# Bounds from the two-particle reduced Hamiltonian: 4 electrons in 4 orbitals of Cu(CH₃)₃

Cu(CH₃)₃, trigonal planar at the metal. Bond lengths in Å: Cu–C2, Cu–C6, Cu–C10 1.91; C10–H11 1.10. We keep 4 electrons in 4 localized ROHF/def2-SVP orbitals of the triplet, and freeze the other 52. Filled in the mean field: 1 = σ(C10–H11). Half filled: 2 = σ*(C2–Cu–C10), 3 = σ*(C6–Cu–C10). Empty: 4 = σ*(C10–H11).

H = Σ h_pq E_pq + ½ Σ (pq|rs) (E_pq E_rs − δ_qr E_ps), where E_pq = a†_p↑ a_q↑ + a†_p↓ a_q↓. It is defined by these rounded integrals, in units of 10 millihartree, with h_pq = h_qp and (pq|rs) = (qp|rs) = (rs|pq). Any others are zero.
h11 = −184, h22 = −115, h33 = −115, h44 = −97, h12 = 1, h13 = 1, h14 = −7, h23 = −12, h24 = 1, h34 = 1
(11|11) = 68, (11|22) = 25, (11|33) = 25, (11|44) = 63, (22|22) = 39, (22|33) = 32, (22|44) = 25, (33|33) = 39, (33|44) = 25, (44|44) = 63
(12|12) = 1, (13|13) = 1, (14|14) = 15, (23|23) = 3, (24|24) = 1, (34|34) = 1
(11|12) = 1, (11|13) = 1, (11|23) = 7, (11|24) = −1, (11|34) = −1, (22|12) = −1, (22|13) = −1, (22|14) = 4, (33|12) = −1, (33|13) = −1, (33|14) = 4, (44|12) = 1, (44|13) = 1, (44|14) = −1, (44|23) = 7, (44|24) = −1, (44|34) = −1
(12|13) = 1, (12|14) = −1, (13|14) = −1, (14|23) = 2, (14|24) = 1, (14|34) = 1, (24|34) = 1

Proved bounds are rounded outwards, and the gaps between them come from the printed numbers. Means, estimates and other approximate numbers below are rounded one at a time, so a list of them can miss its exact total in the last digit, and one that shows as zero may just be small. The bounds and gains that are used to compare choices come from unrounded coefficients, so a proof with rounded ones can differ from them. Choices that are combined are tuned again together, so their gains do not simply add.

The aim is to bound the lowest energy E of 4 electrons from below, with a proof that diagonalizes only a two-particle matrix.

## A trial state

H is small enough to diagonalize numerically, so we use the ground state and its energy to choose a short trial state, allowing up to nine configurations and 36 determinants in all. For an upper bound, mix these configurations, where |2↑↑0⟩ means a†_1↑ a†_1↓ a†_2↑ a†_3↑ acting on the vacuum, and so on:
φ1 = |2↑↑0⟩
φ2 = |0↑↑2⟩
The determinant |2↑↑0⟩ has the energy −2·184 − 115 − 115 + 68 + 2·25 + 2·25 + 32 − 1 − 1 − 3 = −403. By the Slater–Condon rules, the lower triangle of ⟨φi|H + 403|φj⟩ is
φ1: 0
φ2: 15, 169
Take ψ = 10 φ1 − φ2. Then ⟨ψ|H + 403|ψ⟩ = −131 and ⟨ψ|ψ⟩ = 101, so E ≤ −403 − 131/101 ≤ −404.29.

## Putting every pair in the lowest pair state

Each of N particles belongs to N − 1 pairs, so H is the sum over all pairs of M/(N − 1), where M = h(1) + h(2) + (N − 1) v(1, 2) is Coleman's reduced Hamiltonian for two particles, and v is the repulsion. If M's lowest eigenvalue is m, then M − m is a sum of projectors on pair states, each of which contributes the square of an operator that removes a pair. There are N(N − 1)/2 pairs, so E ≥ N m/2.

Write s12 for the singlet pair state of orbitals 1 and 2, t12 for their triplets, and so on. The diagonal of M is 2 h_pp + (N − 1)(pp|pp) for s_pp, and h_pp + h_qq + (N − 1)((pp|qq) ± (pq|pq)) for s_pq and t_pq. All eigenvalues below include the off-diagonal elements too, and were bounded in exact arithmetic.

With N = 4 electrons, the diagonal is
s11 −164, s12 −221, s13 −221, s14 −47, s22 −113, s23 −125, s24 −134, s33 −113, s34 −134, s44 −5
t12 −227, t13 −227, t14 −137, t23 −143, t24 −140, t34 −140
Its lowest singlet and triplet eigenvalues are at least −233.09 and −233.1, so E ≥ −2·233.1 = −466.2.

The same can be done with the 4 holes. The completely filled state has the energy −77. Holes repel each other as electrons do, and their one-particle matrix is minus the Fock matrix of that state, h′_pq = −h_pq − Σ_r (2 (pq|rr) − (pr|rq)):
h′11 = −93, h′22 = −83, h′33 = −83, h′44 = −175, h′14 = −8, h′23 = −14, h′24 = 1, h′34 = 1

With N = 4 holes, the diagonal is
s11 18, s12 −98, s13 −98, s14 −34, s22 −49, s23 −61, s24 −180, s33 −49, s34 −180, s44 −161
t12 −104, t13 −104, t14 −124, t23 −79, t24 −186, t34 −186
Its lowest singlet and triplet eigenvalues are at least −190.07 and −190.07, so E ≥ −77 − 2·190.07 = −457.14.

Holes do better, so go on with holes. The bound is still about 52.9 below the upper bound.

## Limits on how the pairs can be distributed

From now on let s12 and t12 also stand for the mean numbers of hole pairs in those states, and n1 for the mean number of holes in orbital 1. Counting pairs gives 3 n1 = 2 s11 + Σ_q (s1q + t1q), over q ≠ 1. The bound lets all 6 pairs sit in one state, which fermions can't do. None of these quantities can be negative:
- 3 − Σ s, summed over all singlet states, which is half the excess of the total spin squared over its least value.
- 1 − n_p + s_pp, 2 − n_p − n_q + 2 s_pq and 6 − 3 n_p − 3 n_q + 2 t_pq, from squaring the operators that add a pair of holes (the D condition).
- n_p − 2 s_pp, n_p + s_pq − t_pq and 3 n_p − 3 s_pq − t_pq, from squaring the operators that flip a spin in p, or move a particle from p to q without or with a spin matrix (the G condition).
Subtracting any positive multiples of them from H only lowers it, and changes only the diagonal of M and a constant. Subtracting x s_pq or x t_pq lowers that element by 3x, and subtracting x n_p lowers each element by x for each of its particles in p.

Optimizing all 45 quantities together shows that they could raise the bound to about −418.79 (computed, not proved), and we look for a short proof that comes close to that. We add a few quantities at a time, and stop when the rest would close little of the gap to the upper bound.

## Round 1

The bound so far would be reached by about these numbers of pairs, after sharing out any under 0.1 among the rest:
t24 = 3, t34 = 3
They imply n ≈ (0.00, 1.00, 1.00, 2.00), against (0.02, 1.00, 1.00, 1.98) in ψ. By itself a quantity can help only if it is negative for these numbers, and it can be used most heavily if it is nearly zero in ψ. Each table has a selection of the quantities not yet subtracted. Of those that are clearly negative, it has up to seven that are most negative compared with their effect on M, and any with Σ s. Of those that are clearly positive, it has the one that is smallest in ψ. The last column is what each quantity would add alone, with the best multiples (computed, not proved).

| quantity | for these numbers | in ψ | gain |
| --- | --- | --- | --- |
| 1 − n4 + s44 | −1.00 | 0.01 | 8.5 |
| n4 − 2 s44 | 2.00 | 0.00 | 0.0 |
| 2 − n2 − n4 + 2 s24 | −1.00 | 0.01 | 0.0 |
| n2 + s24 − t24 | −2.00 | 0.01 | 0.0 |
| n4 + s24 − t24 | −1.00 | 0.99 | 0.0 |
| 2 − n3 − n4 + 2 s34 | −1.00 | 0.01 | 0.0 |
| n3 + s34 − t34 | −2.00 | 0.01 | 0.0 |
| n4 + s34 − t34 | −1.00 | 0.99 | 0.0 |

Optimizing these together, and leaving out those that add little, leads us to subtract
126.6(1 − n4 + s44) + 48.4(n4 − 2 s44)

This leaves the constant 126.6 to pay, and the diagonal of M becomes
s11 18, s12 −98, s13 −98, s14 44.2, s22 −49, s23 −61, s24 −101.8, s33 −49, s34 −101.8, s44 −94
t12 −104, t13 −104, t14 −45.8, t23 −79, t24 −107.8, t34 −107.8
Its lowest singlet and triplet eigenvalues are at least −112.67 and −112.67, so E ≥ −77 − 2·112.67 − 126.6 = −428.94.

## Round 2

The bound so far would be reached by about these numbers of pairs, after sharing out any under 0.1 among the rest:
s44 = 1.05, t12 = 0.41, t13 = 0.4, t24 = 2.07, t34 = 2.07
They imply n ≈ (0.27, 0.83, 0.82, 2.08).

| quantity | for these numbers | in ψ | gain |
| --- | --- | --- | --- |
| n1 − 2 s11 | 0.27 | 0.00 | 0.0 |
| n1 + s12 − t12 | −0.14 | 0.01 | 0.0 |
| 2 − n1 − n4 + 2 s14 | −0.35 | 0.00 | 6.9 |
| 6 − 3 n1 − 3 n4 + 2 t14 | −1.05 | 0.00 | 10.0 |
| 2 − n2 − n4 + 2 s24 | −0.91 | 0.01 | 0.0 |
| n2 + s24 − t24 | −1.24 | 0.01 | 0.0 |
| 2 − n3 − n4 + 2 s34 | −0.90 | 0.01 | 0.0 |
| n3 + s34 − t34 | −1.25 | 0.01 | 0.0 |

Optimizing these together with the ones subtracted earlier, and leaving out those that add little, leads us to subtract, in all,
38.7(1 − n4 + s44) + 21.4(6 − 3 n1 − 3 n4 + 2 t14)

This leaves the constant 167.1 to pay, and the diagonal of M becomes
s11 146.4, s12 −33.8, s13 −33.8, s14 133.1, s22 −49, s23 −61, s24 −77.1, s33 −49, s34 −77.1, s44 −71.3
t12 −39.8, t13 −39.8, t14 −85.3, t23 −79, t24 −83.1, t34 −83.1
Its lowest singlet and triplet eigenvalues are at least −87.39 and −87.38, so E ≥ −77 − 2·87.39 − 167.1 = −418.88.

## Where the slack is

As we saw, all the quantities together give about −418.79. They only change the diagonal of M. The full D, Q and G conditions, whose squares also mix different orbitals, would give about −404.40 with the same limit on the spin (both computed, not proved).

The lower bound is at most 14.59 below the upper bound. Evaluating each nonnegative part in ψ shows where that slack lies.

| part | slack |
| --- | --- |
| 38.7(1 − n4 + s44) | 0.38 |
| 21.4(6 − 3 n1 − 3 n4 + 2 t14) | 0.00 |
| the pairs above the lowest eigenvalue of M | 14.20 |
| rounding of the total and of the rows above | 0.01 |

## Result

So −418.88 ≤ E ≤ −404.29 is proved for this Hamiltonian. The window is 14.59 wide (about 146 millihartree). Diagonalizing in floating point gives E ≈ −404.37, which isn't part of the proof.

# The same method for 4 electrons in 4 orbitals of Cu(CH₃)₃ with its C10–H11, C10–H12 and C10–H13 bonds stretched to 1.25 Å

Cu(CH₃)₃, trigonal planar at the metal, with its C10–H11, C10–H12 and C10–H13 bonds stretched from 1.10 to 1.25 Å. Bond lengths in Å: Cu–C2, Cu–C6, Cu–C10 1.91. We keep 4 electrons in 4 localized ROHF/def2-SVP orbitals of the triplet, and freeze the other 52. Filled in the mean field: 1 = σ(C10–H11). Half filled: 2 = d(Cu) − sp(C2) − sp(C6) + sp(C10), 3 = σ*(C2–Cu–C6). Empty: 4 = σ*(C10–H11).

H = Σ h_pq E_pq + ½ Σ (pq|rs) (E_pq E_rs − δ_qr E_ps), where E_pq = a†_p↑ a_q↑ + a†_p↓ a_q↓. It is defined by these rounded integrals, in units of 10 millihartree, with h_pq = h_qp and (pq|rs) = (qp|rs) = (rs|pq). Any others are zero.
h11 = −175, h22 = −128, h33 = −104, h44 = −105, h12 = −2, h14 = −8, h24 = −2
(11|11) = 64, (11|22) = 31, (11|33) = 19, (11|44) = 59, (22|22) = 38, (22|33) = 33, (22|44) = 32, (33|33) = 40, (33|44) = 18, (44|44) = 61
(12|12) = 2, (14|14) = 15, (23|23) = 3, (24|24) = 2
(11|12) = −2, (11|14) = 1, (11|24) = 2, (22|12) = 2, (22|14) = 6, (22|24) = −1, (33|12) = 2, (33|14) = 2, (44|12) = −2, (44|24) = 1
(12|14) = 2, (12|24) = 1, (14|24) = −2

The aim is to bound the lowest energy E of 4 electrons from below, with a proof that diagonalizes only a two-particle matrix.

## A trial state

H is small enough to diagonalize numerically, so we use the ground state and its energy to choose a short trial state, allowing up to nine configurations and 36 determinants in all. For an upper bound, mix these configurations, where |2↑↑0⟩ means a†_1↑ a†_1↓ a†_2↑ a†_3↑ acting on the vacuum, and so on:
φ1 = |2↑↑0⟩
φ2 = |0↑↑2⟩
The determinant |2↑↑0⟩ has the energy −2·175 − 128 − 104 + 64 + 2·31 + 2·19 + 33 − 2 − 3 = −390. By the Slater–Condon rules, the lower triangle of ⟨φi|H + 390|φj⟩ is
φ1: 0
φ2: 15, 137
Take ψ = 10 φ1 − φ2. Then ⟨ψ|H + 390|ψ⟩ = −163 and ⟨ψ|ψ⟩ = 101, so E ≤ −390 − 163/101 ≤ −391.61.

## Putting every pair in the lowest pair state

All eigenvalues below include the off-diagonal elements too, and were bounded in exact arithmetic.

With N = 4 electrons, the diagonal is
s11 −158, s12 −204, s13 −222, s14 −58, s22 −142, s23 −124, s24 −131, s33 −88, s34 −155, s44 −27
t12 −216, t13 −222, t14 −148, t23 −142, t24 −143, t34 −155
Its lowest singlet and triplet eigenvalues are at least −222.22 and −222.26, so E ≥ −2·222.26 = −444.52.

The same can be done with the 4 holes. The completely filled state has the energy −97. Holes repel each other as electrons do, and their one-particle matrix is minus the Fock matrix of that state, h′_pq = −h_pq − Σ_r (2 (pq|rr) − (pr|rq)):
h′11 = −90, h′22 = −95, h′33 = −73, h′44 = −157, h′14 = −8

With N = 4 holes, the diagonal is
s11 12, s12 −86, s13 −106, s14 −25, s22 −76, s23 −60, s24 −150, s33 −26, s34 −176, s44 −131
t12 −98, t13 −106, t14 −115, t23 −78, t24 −162, t34 −176
Its lowest singlet and triplet eigenvalues are at least −176.06 and −176.06, so E ≥ −97 − 2·176.06 = −449.12.

Electrons do better, so go on with electrons. The bound is still about 52.9 below the upper bound.

## Limits on how the pairs can be distributed

From now on let s12 and t12 also stand for the mean numbers of electron pairs in those states, and n1 for the mean number of electrons in orbital 1. Counting pairs gives 3 n1 = 2 s11 + Σ_q (s1q + t1q), over q ≠ 1. None of these quantities can be negative:
- 3 − Σ s, summed over all singlet states, which is half the excess of the total spin squared over its least value.
- 1 − n_p + s_pp, 2 − n_p − n_q + 2 s_pq and 6 − 3 n_p − 3 n_q + 2 t_pq, from squaring the operators that add a pair of electrons (the Q condition).
- n_p − 2 s_pp, n_p + s_pq − t_pq and 3 n_p − 3 s_pq − t_pq, from squaring the operators that flip a spin in p, or move a particle from p to q without or with a spin matrix (the G condition).
Subtracting x s_pq or x t_pq lowers that element by 3x, and subtracting x n_p lowers each element by x for each of its particles in p.

Optimizing all 45 quantities together shows that they could raise the bound to about −406.49 (computed, not proved), and we look for a short proof that comes close to that.

## Round 1

The bound so far would be reached by about these numbers of pairs, after sharing out any under 0.1 among the rest:
t13 = 6
They imply n ≈ (2.00, 0.00, 2.00, 0.00), against (1.98, 1.00, 1.00, 0.02) in ψ. The last column is what each quantity would add alone, with the best multiples (computed, not proved).

| quantity | for these numbers | in ψ | gain |
| --- | --- | --- | --- |
| 1 − n1 + s11 | −1.00 | 0.01 | 21.0 |
| n1 − 2 s11 | 2.00 | 0.00 | 0.0 |
| 1 − n3 + s33 | −1.00 | 0.00 | 5.5 |
| 2 − n1 − n3 + 2 s13 | −2.00 | 0.01 | 0.0 |
| n1 + s13 − t13 | −4.00 | 0.99 | 0.0 |
| n3 + s13 − t13 | −4.00 | 0.01 | 0.0 |

Optimizing these together, and leaving out those that add little, leads us to subtract
74.9(1 − n1 + s11) + 23.6(n1 − 2 s11)

This leaves the constant 74.9 to pay, and the diagonal of M becomes
s11 −138.5, s12 −152.7, s13 −170.7, s14 −6.7, s22 −142, s23 −124, s24 −131, s33 −88, s34 −155, s44 −27
t12 −164.7, t13 −170.7, t14 −96.7, t23 −142, t24 −143, t34 −155
Its lowest singlet and triplet eigenvalues are at least −171.4 and −171.43, so E ≥ −2·171.43 − 74.9 = −417.76.

## Round 2

The bound so far would be reached by about these numbers of pairs, after sharing out any under 0.1 among the rest:
s11 = 1.02, s12 = 1.58, s22 = 0.35, s24 = 0.56, t13 = 2.49
They imply n ≈ (2.04, 0.95, 0.83, 0.19).

| quantity | for these numbers | in ψ | gain |
| --- | --- | --- | --- |
| 3 − Σ s | −0.51 | 1.00 | 0.2 |
| 1 − n2 + s22 | 0.40 | 0.00 | 0.0 |
| 6 − 3 n1 − 3 n2 + 2 t12 | −2.95 | 0.03 | 3.8 |
| 3 n2 − 3 s12 − t12 | −1.90 | 0.03 | 1.0 |
| 2 − n1 − n3 + 2 s13 | −0.87 | 0.01 | 0.0 |
| n1 + s13 − t13 | −0.45 | 0.99 | 0.0 |
| n3 + s13 − t13 | −1.66 | 0.01 | 0.0 |
| 3 n4 − 3 s24 − t24 | −1.12 | 0.03 | 1.5 |

Optimizing these together with the ones subtracted earlier, and leaving out those that add little, leads us to subtract, in all,
77.8(1 − n1 + s11) + 22.3(n1 − 2 s11) + 1.7(6 − 3 n1 − 3 n2 + 2 t12) + 0.8(3 n2 − 3 s12 − t12) + (3 n4 − 3 s24 − t24)

This leaves the constant 88 to pay, and the diagonal of M becomes
s11 −136.4, s12 −133.5, s13 −161.4, s14 −0.4, s22 −136.6, s23 −121.3, s24 −122.3, s33 −88, s34 −158, s44 −33
t12 −160.5, t13 −161.4, t14 −90.4, t23 −139.3, t24 −140.3, t34 −158
Its lowest singlet and triplet eigenvalues are at least −162.78 and −162.78, so E ≥ −2·162.78 − 88 = −413.56.

## Round 3

The bound so far would be reached by about these numbers of pairs, after sharing out any under 0.1 among the rest:
s11 = 1.02, s12 = 0.41, s22 = 0.2, s24 = 0.25, t12 = 1.22, t13 = 2.46, t24 = 0.12, t34 = 0.32
They imply n ≈ (2.04, 0.80, 0.93, 0.23).

| quantity | for these numbers | in ψ | gain |
| --- | --- | --- | --- |
| 1 − n2 + s22 | 0.40 | 0.00 | 0.0 |
| 2 − n1 − n3 + 2 s13 | −0.97 | 0.01 | 0.0 |
| n1 + s13 − t13 | −0.42 | 0.99 | 0.0 |
| n3 + s13 − t13 | −1.53 | 0.01 | 0.0 |
| 2 − n1 − n4 + 2 s14 | −0.27 | 0.00 | 5.2 |
| 6 − 3 n1 − 3 n4 + 2 t14 | −0.82 | 0.00 | 6.1 |
| n4 + s34 − t34 | −0.09 | 0.01 | 0.0 |

Optimizing these together with the ones subtracted earlier, and leaving out those that add little, leads us to subtract, in all,
41.1(1 − n1 + s11) + 2.3(6 − 3 n1 − 3 n2 + 2 t12) + 11.1(6 − 3 n1 − 3 n4 + 2 t14) + 4.1(3 n4 − 3 s24 − t24)

This leaves the constant 121.5 to pay, and the diagonal of M becomes
s11 −118.7, s12 −115.8, s13 −140.7, s14 44.3, s22 −128.2, s23 −117.1, s24 −66.2, s33 −88, s34 −134, s44 15
t12 −141.6, t13 −140.7, t14 −112.3, t23 −135.1, t24 −102.8, t34 −134
Its lowest singlet and triplet eigenvalues are at least −143 and −143, so E ≥ −2·143 − 121.5 = −407.5.

## Where the slack is

As we saw, all the quantities together give about −406.49. They only change the diagonal of M. The full D, Q and G conditions, whose squares also mix different orbitals, would give about −391.80 with the same limit on the spin (both computed, not proved).

The lower bound is at most 15.89 below the upper bound.

| part | slack |
| --- | --- |
| 41.1(1 − n1 + s11) | 0.41 |
| 2.3(6 − 3 n1 − 3 n2 + 2 t12) | 0.07 |
| 11.1(6 − 3 n1 − 3 n4 + 2 t14) | 0.00 |
| 4.1(3 n4 − 3 s24 − t24) | 0.12 |
| the pairs above the lowest eigenvalue of M | 15.29 |

## Result

So −407.50 ≤ E ≤ −391.61 is proved for this Hamiltonian. The window is 15.89 wide (about 159 millihartree). Diagonalizing in floating point gives E ≈ −391.75, which isn't part of the proof.